Counting the bound states of a sech-type well in three-dimensional hyperbolic space

(a) A particle in three-dimensional hyperbolic space of curvature −1 has H = −∇² + V with V = −8 sech²r + sech⁶r (ħ²/2m = 1), where r is the distance from a fixed point. How many levels E₀ < E₁ < … lie below the continuum among radial states? Also enclose the highest of them.
(b) As in (a), with V = −12 sech²r + sech⁶r.
(c) As in (a), with V = −20 sech²r + sech⁶r.

Bounds are rounded outwards (lower ones down, upper ones up). Gaps and percentages come from the rounded numbers as printed.

(a) All levels below are those among radial states. Here ∇²ψ = ψ″ + 2ψ′ coth r, with weight sinh²r. Put y = sech²r ∈ (0, 1], so that y′ = −2y tanh r, tanh²r = 1 − y and V = y³ − 8y. The continuum starts at 1, which is also the min–max value of any level that doesn't exist.

The Pöschl–Teller potential V₀ = −12y has levels eₙ = 1 − (2 − 2n)² for n < 1, and a continuum from 1. Since
  V − V₀ = 4y + y³ ≥ 0
min–max gives E₁ ≥ 1. So there is at most one level among radial states.

The state ψ = (sech r)^a has ⟨yⁿ⁺¹⟩/⟨yⁿ⟩ = 2(a + n − 1)/(2a + 2n + 1), and kinetic energy 3a²/(2a + 1). So ⟨H⟩ = 3a²/(2a + 1) − 16(a − 1)/(2a + 1) + 8a(a + 1)(a − 1)/((2a + 1)(2a + 3)(2a + 5)), which has a minimum near a = 2.25, and a = 9/4 gives E₀ ≤ 243/88 − 40/11 + 39/209 = −1151/1672 < −0.68839. That is below 1, so the count among radial states is exactly one.

For real W(r), integrating ‖ψ′ + Wψ‖² by parts gives H = A†A + U, with A = d/dr + W and U = V + div W − W², where div W = W′ + 2W coth r. As A†A ≥ 0, E₀ ≥ inf U, and a number lies under U if the difference can be written with no negative term. With W = (a + by + ky²) tanh r, U = 2a − a² + (a² − 2ab + a − 8)y + (2ab − 2ak − b² + 3b − 2k)y² + (2ak + b² − 2bk + 5k + 1)y³ + (2bk − k²)y⁴ + k²y⁵, and inf U is largest near a = 2.30, b = −0.0880 and k = −0.107. For W = (23/10 − 9y/100 − 21y²/200) tanh r,
  div W = 23/5 + 23y/10 − 3y²/50 − 21y³/40 and W² = 529/100 − 713y/125 − 609y²/10000 + 2469y³/5000 − 63y⁴/8000 − 441y⁵/40000
  U = −69/100 + y/250 + 9y²/10000 − 47y³/2500 + 63y⁴/8000 + 441y⁵/40000
  U + 69/100 = y(y − 2/3)²(4/625 + 903y/40000 + 441y²/40000) + y(13/11250 − 3y/5000) ≥ 0
so E₀ ≥ −69/100 = −0.69.

So −0.69000 ≤ E₀ ≤ −0.68839, a gap of 0.095% of its binding energy (1.69). Numerically (uncertified) E₀ ≈ −0.689177. On the same scale the lower bound misses it by 0.049%, and the upper by 0.047%.

(b) Put y = sech²r ∈ (0, 1], so that y′ = −2y tanh r, tanh²r = 1 − y and V = y³ − 12y.

The Pöschl–Teller potential V₀ = −12y has levels eₙ = 1 − (2 − 2n)² for n < 1, and a continuum from 1. Since
  V − V₀ = y³ ≥ 0
min–max gives E₁ ≥ 1. So there is at most one level among radial states.

The state ψ = (sech r)^a has ⟨yⁿ⁺¹⟩/⟨yⁿ⟩ = 2(a + n − 1)/(2a + 2n + 1), and kinetic energy 3a²/(2a + 1). So ⟨H⟩ = 3a²/(2a + 1) − 24(a − 1)/(2a + 1) + 8a(a + 1)(a − 1)/((2a + 1)(2a + 3)(2a + 5)), which has a minimum near a = 2.88, and a = 3 gives E₀ ≤ 27/7 − 48/7 + 64/231 = −629/231 < −2.7229. That is below 1, so the count among radial states is exactly one.

With W = a tanh r, U = 2a − a² + (a² + a − 12)y + y³, and inf U is largest near a = 2.87. For W = (17/6) tanh r,
  div W = 17/3 + 17y/6 and W² = 289/36 − 289y/36
  U = −85/36 − 41y/36 + y³
  U + 17/6 = 17/36 − 41y/36 + y³ = (y − 2/3)²(5/16 + y) + (49/48)(y − 4/7)² ≥ 0
so E₀ ≥ −17/6 > −2.8334.

So −2.8334 ≤ E₀ ≤ −2.7229, a gap of 3.0% of its binding energy (3.73). Numerically (uncertified) E₀ ≈ −2.73042. On the same scale the lower bound misses it by 2.8%, and the upper by 0.20%.

(c) Put y = sech²r ∈ (0, 1], so that y′ = −2y tanh r, tanh²r = 1 − y and V = y³ − 20y.

The Pöschl–Teller potential V₀ = −20y has levels eₙ = 1 − (3 − 2n)² for n < 3/2, and a continuum from 1. Since
  V − V₀ = y³ ≥ 0
min–max gives E₂ ≥ 1. So there are at most two levels among radial states.

Take φ = sech²r and the orthogonal χ = (y − 2/5)φ. Matrix elements are taken as (g, Hh) = ∫(g′h′ + Vgh). Averaging over the normalized φ², ⟨yⁿ⁺¹⟩/⟨yⁿ⟩ = 2(n + 1)/(2n + 5), so ⟨y⟩ = 2/5, ⟨y²⟩ = 8/35, ⟨y³⟩ = 16/105, ⟨y⁴⟩ = 128/1155 and ⟨y⁵⟩ = 256/3003. Then
  (φ, Hφ) = ⟨4 − 24y + y³⟩ = 4 − 48/5 + 16/105 = −572/105
  (φ, Hχ) = ⟨−8/5 + 88y/5 − 28y² − 2y³/5 + y⁴⟩ = −8/5 + 176/25 − 32/5 − 32/525 + 128/1155 = −1752/1925
  (χ, Hχ) = ⟨16/25 − 256y/25 + 192y²/5 − 896y³/25 − 4y⁴/5 + y⁵⟩ = 16/25 − 512/125 + 1536/175 − 2048/375 − 512/5775 + 256/3003 = −17968/125125
  ‖χ‖² = ⟨4/25 − 4y/5 + y²⟩ = 4/25 − 8/25 + 8/35 = 12/175
The Ritz values solve (E + 572/105)(E + 4492/2145) = 255792/21175, so E₀ ≤ −11324/3003 − √((8392/5005)² + 255792/21175) < −7.6298 and E₁ ≤ −11324/3003 + √((8392/5005)² + 255792/21175) < 0.0881. That is below 1, so the count among radial states is exactly two.

With the same comparison to V₀ = −20y, min–max gives E₁ ≥ 0.

So 0.0000 ≤ E₁ ≤ 0.0881, a gap of 9.6% of its binding energy (0.916). Numerically (uncertified) E₁ ≈ 0.08400. On the same scale the lower bound misses it by 9.2%, and the upper by 0.45%.